The order of levels in a well with an algebraic tail in two dimensions

(a) A particle in two dimensions has H = −∇² + V with V = −12/(1 + r²) (ħ²/2m = 1). Let E(n, ℓ) be the level with n radial nodes and angular momentum ℓ ≥ 0. Place E(1, 0) among the nodeless levels E(0, ℓ).
(b) As in (a), with V = −36/(1 + r²).

Bounds are rounded outwards (lower ones down, upper ones up). Percentages come from the rounded numbers as printed.

(a) Sector ℓ = 0. Here ∇²ψ = ψ″ + ψ′/r, with weight r. Put y = 1/(1 + r²) ∈ (0, 1], so that y′ = −2ry², r² = 1/y − 1 and V = −12y. Let ξ = P exp(−∫W dr) have one node. States that vanish at ξ's node form a subspace of codimension one, on which Barta's argument works on each side, so E(1, 0) ≥ inf U with U = Hξ/ξ = V + div W − W² + (2WP′ − ∇²P)/P and div W = W′ + W/r. W is chosen to cancel the pole, and primes mean d/dr. Take P = y − 2/3 and W = ry. Then
  2WP′ − ∇²P = 12y³ − 8y² = 12y²(y − 2/3)
  V + div W − W² = 3y² − 13y
  U = 15y² − 13y
  U + 17/6 = 17/6 − 13y + 15y² = 15(y − 13/30)² + 1/60 ≥ 0
so E(1, 0) ≥ −17/6 > −2.8334.

Take φ = y and the orthogonal χ = (y − 1/2)φ. Matrix elements are taken as (g, Hh) = ∫(g′h′ + Vgh). Averaging over the normalized φ², ⟨yⁿ⁺¹⟩/⟨yⁿ⟩ = (n + 1)/(n + 2), so ⟨y⟩ = 1/2, ⟨y²⟩ = 1/3, ⟨y³⟩ = 1/4 and ⟨y⁴⟩ = 1/5. Then
  (φ, Hφ) = ⟨−8y − 4y²⟩ = −4 − 4/3 = −16/3
  (φ, Hχ) = ⟨4y − 2y² − 8y³⟩ = 2 − 2/3 − 2 = −2/3
  (χ, Hχ) = ⟨−2y + 3y² + 12y³ − 16y⁴⟩ = −1 + 1 + 3 − 16/5 = −1/5
  ‖χ‖² = ⟨1/4 − y + y²⟩ = 1/4 − 1/2 + 1/3 = 1/12
The Ritz values solve (E + 16/3)(E + 12/5) = 16/3, so E(0, 0) ≤ −58/15 − √((22/15)² + 16/3) < −6.6024 and E(1, 0) ≤ −58/15 + √((22/15)² + 16/3) = 2√421/15 − 58/15 < −1.1308.

Sector ℓ = 1, where ψ = rf(r) times a harmonic and the weight is r³. The state f = y^a has ⟨yⁿ⁺¹⟩/⟨yⁿ⟩ = (2a + n − 2)/(2a + n), and kinetic energy 8a(a − 1)/(2a + 1). So ⟨H⟩ = 8a(a − 1)/(2a + 1) − 12(a − 1)/a, which has a minimum near a = 1.86, and a = 11/6 gives E(0, 1) ≤ 55/21 − 60/11 = −655/231 < −2.8354.

Sector ℓ = 2, where ψ = r²f(r) times a harmonic and the weight is r⁵. Here H ≥ inf U with U = V + div W − W² and div W = W′ + 5W/r. For W = r(14y/3 − 22y²/3 + 20y³/3),
  div W = 56y/3 − 16y²/3 − 88y³/3 + 40y⁴ and W² = 196y/9 − 812y²/9 + 1660y³/9 − 1924y⁴/9 + 1280y⁵/9 − 400y⁶/9
  U = −136y/9 + 764y²/9 − 1924y³/9 + 2284y⁴/9 − 1280y⁵/9 + 400y⁶/9
  U + 1 = (y − 1/2)²[(y − 1/5)²[(400/9)(y − 9/10)² + 532/9] + 16(y − 1/10)² + 8/225] + 2y²/9 ≥ 0
so E(0, 2) ≥ −1.

So E(0, 1) < E(1, 0) < E(0, 2), with −2.8334 ≤ E(1, 0) ≤ −1.1308, a width of 33% of its numerical height above E(0, 0). Numerically (uncertified), E(1, 0) ≈ −1.51919, E(0, 0) ≈ −6.71732, E(0, 1) ≈ −3.02930 and E(0, 2) ≈ −0.85584.

(b) Sector ℓ = 0. Here ∇²ψ = ψ″ + ψ′/r, with weight r. Put y = 1/(1 + r²) ∈ (0, 1], so that y′ = −2ry², r² = 1/y − 1 and V = −36y. Take P = y − 4/5 and W = 3ry. Then
  2WP′ − ∇²P = 20y³ − 16y² = 20y²(y − 4/5)
  V + div W − W² = 15y² − 45y
  U = 35y² − 45y
  U + 29/2 = 29/2 − 45y + 35y² = 35(y − 9/14)² + 1/28 ≥ 0
so E(1, 0) ≥ −29/2 = −14.5.

Take φ = y² and the orthogonal χ = (y − 3/4)φ. Averaging over the normalized φ², ⟨yⁿ⁺¹⟩/⟨yⁿ⟩ = (n + 3)/(n + 4), so ⟨y⟩ = 3/4, ⟨y²⟩ = 3/5, ⟨y³⟩ = 1/2 and ⟨y⁴⟩ = 3/7. Then
  (φ, Hφ) = ⟨−20y − 16y²⟩ = −15 − 48/5 = −123/5
  (φ, Hχ) = ⟨15y − 24y³⟩ = 45/4 − 12 = −3/4
  (χ, Hχ) = ⟨−45y/4 + 9y² + 36y³ − 36y⁴⟩ = −135/16 + 27/5 + 18 − 108/7 = −261/560
  ‖χ‖² = ⟨9/16 − 3y/2 + y²⟩ = 9/16 − 9/8 + 3/5 = 3/80
The Ritz values solve (E + 123/5)(E + 87/7) = 15, so E(0, 0) ≤ −648/35 − √((213/35)² + 15) < −25.72 and E(1, 0) ≤ −648/35 + √((213/35)² + 15) < −11.30.

Sector ℓ = 1, where ψ = rf(r) times a harmonic and the weight is r³. The state f = y^a has ⟨yⁿ⁺¹⟩/⟨yⁿ⟩ = (2a + n − 2)/(2a + n), and kinetic energy 8a(a − 1)/(2a + 1). So ⟨H⟩ = 8a(a − 1)/(2a + 1) − 36(a − 1)/a, which has a minimum near a = 3.09, and a = 3 gives E(0, 1) ≤ 48/7 − 24 = −120/7 < −17.14.

Sector ℓ = 2, where ψ = r²f(r) times a harmonic and the weight is r⁵. Here H ≥ inf U with U = V + div W − W² and div W = W′ + 5W/r. For W = r(7y − 11y²/4),
  div W = 28y + 17y²/2 − 11y³ and W² = 49y − 175y²/2 + 737y³/16 − 121y⁴/16
  U = −57y + 96y² − 913y³/16 + 121y⁴/16
  U + 67/6 = 67/6 − 57y + 96y² − 913y³/16 + 121y⁴/16 = (y − 1/2)²[(1 − y)(671/16 − 121y/16) + 213/80] + (3/320)(y − 4/3)² ≥ 0
so E(0, 2) ≥ −67/6 > −11.17.

So E(0, 1) < E(1, 0) < E(0, 2), with −14.50 ≤ E(1, 0) ≤ −11.30, a width of 23% of its numerical height above E(0, 0). Numerically (uncertified), E(1, 0) ≈ −11.811, E(0, 0) ≈ −25.779, E(0, 1) ≈ −17.319 and E(0, 2) ≈ −10.595.